Cutting a C₂₄H₁₆ hydrocarbon with five hexagons into fragments: lower bounds in the extended Hubbard model

The molecule is C₂₄H₁₆, with the SMILES C=C1C=CC=C2C1=C(C1=CC=CC=C1)C1=CC=CC3=CC=CC2=C31. Its 24 carbons, numbered in that order, have one π orbital each, and the 28 bonds are 1–2–…–14, 15–16–…–24, 2–7, 6–23, 8–15, 9–14, 15–24 and 19–24. The Hamiltonian is H = −t Σ hᵢⱼ + U Σ nᵢ↑nᵢ↓ + V Σ (nᵢ − 1)(nⱼ − 1), where hᵢⱼ = Σσ (c†ᵢσ cⱼσ + h.c.) hops along a bond. Here t = 1, U = 12 and V = 1 on the bonds, so energies are in units of t.

We bound E₀, the lowest energy of this finite lattice model with 24 π electrons, using interacting pieces of at most six atoms.

Bounds are rounded outwards (lower ones down, upper ones up, after a tiny safety margin that can shift even round values). Gaps and percentages come from the printed numbers.

From above, the best determinant found, which breaks spin symmetry with |n↑ − n↓| up to 0.98, gives −5.025 and a matrix-product state of bond dimension 300 gives E₀ ≤ −6.520, with a hopping energy of −12.7. For a lower bound, put xᵢ = nᵢ − 1 and qᵢ = xᵢ²/2. Since Σxᵢ = 0, the on-site terms equal 12Σqᵢ. If H is cut into pieces, E₀ is at least the sum of their lowest eigenvalues, each taken over all electron numbers N and spins S (Anderson's bound).

Start with the bonds. Each term is shared equally among those of the 28 pieces that contain it. Like pieces share a row.

piece | how many | N, S | energy ≥
−h₁₂ + 12q₁ + 4q₂ + x₁x₂ | 1 | 2, 0 | −0.5312
−h₂₃ + 4q₂ + 6q₃ + x₂x₃ | 8 | 2, 0 | −0.8285
−h₂₇ + 4(q₂ + q₇) + x₂x₇ | 9 | 2, 0 | −1.0001
−h₃₄ + 6(q₃ + q₄) + x₃x₄ | 10 | 2, 0 | −0.7016

So E₀ ≥ −0.5312 − 8×0.8285 − 9×1.0001 − 10×0.7016 = −23.1761. The pieces' ground states disagree: ⟨q₂⟩ is 0.033 in {1, 2} but 0.100 in {2, 7} (the symmetry-averaged trial state has 0.028). Moving a little of a term to the piece where it contributes the higher energy raises the sum.

The next table tunes the shares, then adds a free-electron piece that spans the whole graph (its minimum is −Σ|one-electron levels|), and then lets overlapping pieces trade terms Sᵢ·Sⱼ, xᵢxⱼ and longer hops that cancel in the sum. A piece that lies inside a larger one is dropped. A linking piece is a bond that those rings miss, with its neighbours if that makes at most six.

pieces | how many | atoms in each | equal | tuned | free piece | trades | gap/hopping energy | seconds
bonds | 28 | 2 | −23.18 | −22.63 | −21.09 | −21.09 | 115% | 7.0
stars (an atom and its neighbours) | 23 | 3–4 | −11.75 | −8.25 | −8.25 | −8.15 | 13% | 19
connected triples | 41 | 3 | −13.28 | −10.27 | −10.27 | −10.23 | 29% | 30
hexagons with linking pieces | 7 | 4–6 | −9.07 | −8.28 | −8.28 | −8.20 | 13% | 48
connected sets of four | 71 | 4 | −12.66 | −7.87 | −7.87 | −7.63 | 8.7% | 320
bonds with all their neighbours | 27 | 4–6 | −10.87 | −7.43 | −7.43 | −7.24 | 5.7% | 150

For the bonds with all their neighbours, the three steps remove 79%, 0% and 4% of the equal shares' gap. The stars end above the hexagons with linking pieces, although the latter have up to six atoms.

Here is a whole certificate on the hexagons with linking pieces, with the shares from the column “tuned” rounded. A piece's slack is its mean in the trial state less its bound.

piece | copies | N, S | energy ≥ | slack
−h₁₂ − 0.5h₂₃ − 0.8h₂₇ + 12q₁ + 12.2q₂ − 0.1q₃ + 1.6q₇ + x₁x₂ + 0.9x₂x₃ + 0.3x₂x₇ | 1 | 3, 1/2 or 5, 1/2 | −0.659 | 0.116
−0.5(h₂₃ + h₆₇) − 0.2h₂₇ − (h₃₄ + h₄₅ + h₅₆) − 0.2q₂ + 12.1q₃ + 12(q₄ + q₅) + 4.3q₆ + 4.7q₇ + 0.1x₂x₃ + 0.7x₂x₇ + x₃x₄ + x₄x₅ + x₅x₆ | 1 | 6, 0 | −1.246 | 0.228
−0.5h₆₇ − h₆,₂₃ − 0.4(h₇₈ + h₈,₁₅) − 0.3h₁₅,₂₄ − 0.6h₂₃,₂₄ + 7.7q₆ + 4.3q₇ − 0.3q₈ + 5q₁₅ + 8.1q₂₃ + 4.6q₂₄ + x₆x₇ + x₆x₂₃ − 1.1x₇x₈ − 0.8x₈x₁₅ + 2.1x₁₅x₂₄ + 0.9x₂₃x₂₄ | 1 | 6, 0 | −1.108 | 0.582
−0.6(h₇₈ + h₈,₁₅) − h₈₉ − 0.3(h₉,₁₀ + h₉,₁₄) + 1.4q₇ + 12.3q₈ + 12.4q₉ + 0.4(q₁₀ + q₁₄) + 0.8q₁₅ + 2.1x₇x₈ + x₈x₉ + 1.8x₈x₁₅ + 2.8(x₉x₁₀ + x₉x₁₄) | 1 | 5, 1/2 or 7, 1/2 | −0.801 | 0.212
−0.7(h₉,₁₀ + h₉,₁₄) − (h₁₀,₁₁ + h₁₁,₁₂ + h₁₂,₁₃ + h₁₃,₁₄) − 0.4q₉ + 11.6(q₁₀ + q₁₄) + 12(q₁₁ + q₁₂ + q₁₃) − 1.8(x₉x₁₀ + x₉x₁₄) + x₁₀x₁₁ + x₁₁x₁₂ + x₁₂x₁₃ + x₁₃x₁₄ | 1 | 5, 1/2 or 7, 1/2 | −1.418 | 0.047
−(h₁₅,₁₆ + h₁₆,₁₇ + h₁₇,₁₈ + h₁₈,₁₉) − 0.7h₁₅,₂₄ − 0.6h₁₉,₂₄ + 6.2q₁₅ + 12(q₁₆ + q₁₇ + q₁₈) + 6q₁₉ + 5.1q₂₄ + x₁₅x₁₆ + x₁₆x₁₇ + x₁₇x₁₈ + x₁₈x₁₉ − 1.1x₁₅x₂₄ + 0.2x₁₉x₂₄ | 1 | 6, 0 | −1.578 | 0.327
−(h₁₉,₂₀ + h₂₀,₂₁ + h₂₁,₂₂ + h₂₂,₂₃) − 0.4(h₁₉,₂₄ + h₂₃,₂₄) + 6q₁₉ + 12(q₂₀ + q₂₁ + q₂₂) + 3.9q₂₃ + 2.3q₂₄ + x₁₉x₂₀ + x₂₀x₂₁ + x₂₁x₂₂ + x₂₂x₂₃ + 0.8x₁₉x₂₄ + 0.1x₂₃x₂₄ | 1 | 6, 0 | −1.526 | 0.302

So E₀ ≥ −0.659 − 1.246 − 1.108 − 0.801 − 1.418 − 1.578 − 1.526 = −8.336. The slacks add up to 1.814, which is this certificate's gap up to rounding, and 32% of that lies in the piece on {6, 7, 8, 15, 23, 24}. The best entry in the table of all the cuts gives −7.24 ≤ E₀ ≤ −6.520.